A correlation in the Ising ferromagnet on a two-dimensional net with coordination 3 and 4

The infinite net has sites A, B, C and D in each cell (x,y). The bonds are A–B, A–C, A–D(0,−1), A–D(1,−1), B–C, B–D, C–D and their translates, where a bare letter means cell 0. Each site has a spin + or −, and δᵢⱼ is 1 for equal spins and 0 otherwise. The Boltzmann weight has a factor (4/3)^δᵢⱼ for each bond. Up to a shift of the energy's zero, that is H = −ΣJσᵢσⱼ with βJ = 0.144. Bound ⟨δᵢⱼ⟩ on sites A and D(1,−1), averaged over the lattice's symmetries, in any periodic Gibbs state.

Bounds are rounded outwards (lower ones down, upper ones up), and the gaps between them come from the printed numbers.

Averaging over lattice symmetries and reversing all spins keeps a state Gibbs. In a Gibbs state any finite set of free sites has Boltzmann probabilities given its boundary (the Dobrushin–Lanford–Ruelle equations), but the boundary's distribution is unknown. So any quantity's average lies between its least and greatest conditional mean, and terms that average to zero by symmetry may be added to it first. The tables give these conditional means, with one boundary state for each distinct row of means, and in each ⟨X⟩ is the wanted average.

Let site 0 = A be free, with the boundary 1 = B, 2 = C, 3 = D(0,−1), 4 = D(1,−1). Take X = (δ₀₃ + δ₀₄)/2.
boundary | odds +:− | X
++++ | 256:81 | 256/337
+++− | 16:9 | 1/2
+−++ | 16:9 | 16/25
X is least at +++−, so ⟨X⟩ ≥ 1/2. X is greatest at ++++, so ⟨X⟩ ≤ 256/337.

Let sites 0 = D(0,−1) and 1 = A be free, with the boundary 2 = A(−1,0), 3 = B(0,−1), 4 = C(0,−1), 5 = B, 6 = C, 7 = D(1,−1). Take X = δ₀₁ and Y = (δ₀₂ + δ₁₇)/2. By symmetry ⟨X⟩ = ⟨Y⟩.
boundary | odds ++:+−:−+:−− | X | Y | X − (3/13)(X − Y) | X + (2/7)(X − Y)
++++++ | 4096:1296:1296:729 | 4825/7417 | 5392/7417 | 0.668 | 4663/7417
+++++− | 256:144:81:81 | 337/562 | 0.556 | 0.590 | 0.612
++++−+ | 256:144:81:81 | 337/562 | 0.656 | 0.613 | 0.584
++++−− | 256:256:81:144 | 400/737 | 456/737 | 0.560 | 0.521
+++−−+ | 256:256:81:144 | 400/737 | 0.576 | 0.550 | 0.533
+++−−− | 2304:4096:729:2304 | 0.4885 | 0.6785 | 0.5323 | 0.434
++−++− | 16:9:9:9 | 25/43 | 1/2 | 0.563 | 0.605
++−+−+ | 16:9:9:9 | 25/43 | 25/43 | 0.581 | 0.581
++−+−− | 16:16:9:16 | 32/57 | 32/57 | 0.561 | 0.561
++−−−+ | 16:16:9:16 | 32/57 | 1/2 | 0.547 | 0.579
+−−++− | 16:9:16:16 | 32/57 | 25/57 | 0.533 | 0.596
+−−−−+ | 9:9:9:16 | 25/43 | 18/43 | 0.544 | 0.628
X − (3/13)(X − Y) is least at +++−−−, so ⟨X⟩ ≥ 0.5323. X + (2/7)(X − Y) is greatest at ++++++, so ⟨X⟩ ≤ 4663/7417.

Using every such identity gives a linear program for the boundary states' probabilities. Each row below adds one set of free sites, which replaces any that it contains. Gaps are relative to |⟨δᵢⱼ⟩ − 1/2|, the distance from random states, which is 0.0715 at the last row's midpoint.
region added | unknowns | ⟨δᵢⱼ⟩ ≥ | ⟨δᵢⱼ⟩ ≤ | gap | time
each single site | 8 | 0.500 | 0.713 | 298% | 0.01 s
B, C | 7 | 0.500 | 0.713 | 298% | <0.01 s
A, B | 8 | 0.500 | 0.662 | 227% | 0.01 s
D(0,−1), A | 22 | 0.548 | 0.600 | 73% | 0.02 s
A, B, C | 17 | 0.548 | 0.600 | 73% | 0.01 s
A, B, D | 24 | 0.554 | 0.591 | 52% | 0.02 s
A, B, C, D | 19 | 0.554 | 0.591 | 52% | 0.01 s
B(0,−1), C(0,−1), D(0,−1), A, B | 21 | 0.560 | 0.583 | 32% | 0.03 s
B(0,−1), C(0,−1), D(0,−1), A, B, C | 11 | 0.560 | 0.583 | 32% | 0.02 s
A, B, C, D, A(0,1), B(0,1), C(0,1) | 16 | 0.561 | 0.582 | 29% | 0.03 s

In row 10, the range is [0.557, 0.586] from one region and its own symmetries alone, the same with identities between single sites and [0.561, 0.582] with those between pairs. The largest shifts, in total variation, that each neighbour alone can cause in a site's distribution sum to as much as 4×7/50 = 0.560, so Dobrushin's criterion proves the Gibbs state unique. With the weight (4/3)^(δᵢⱼ) changed to w^(δᵢⱼ), row 10 gives [0.522, 0.525] at w = 11/10, [0.541, 0.550] at w = 6/5, [0.594, 0.659] at w = 5/3 and [0.625, 0.838] at w = 5/2.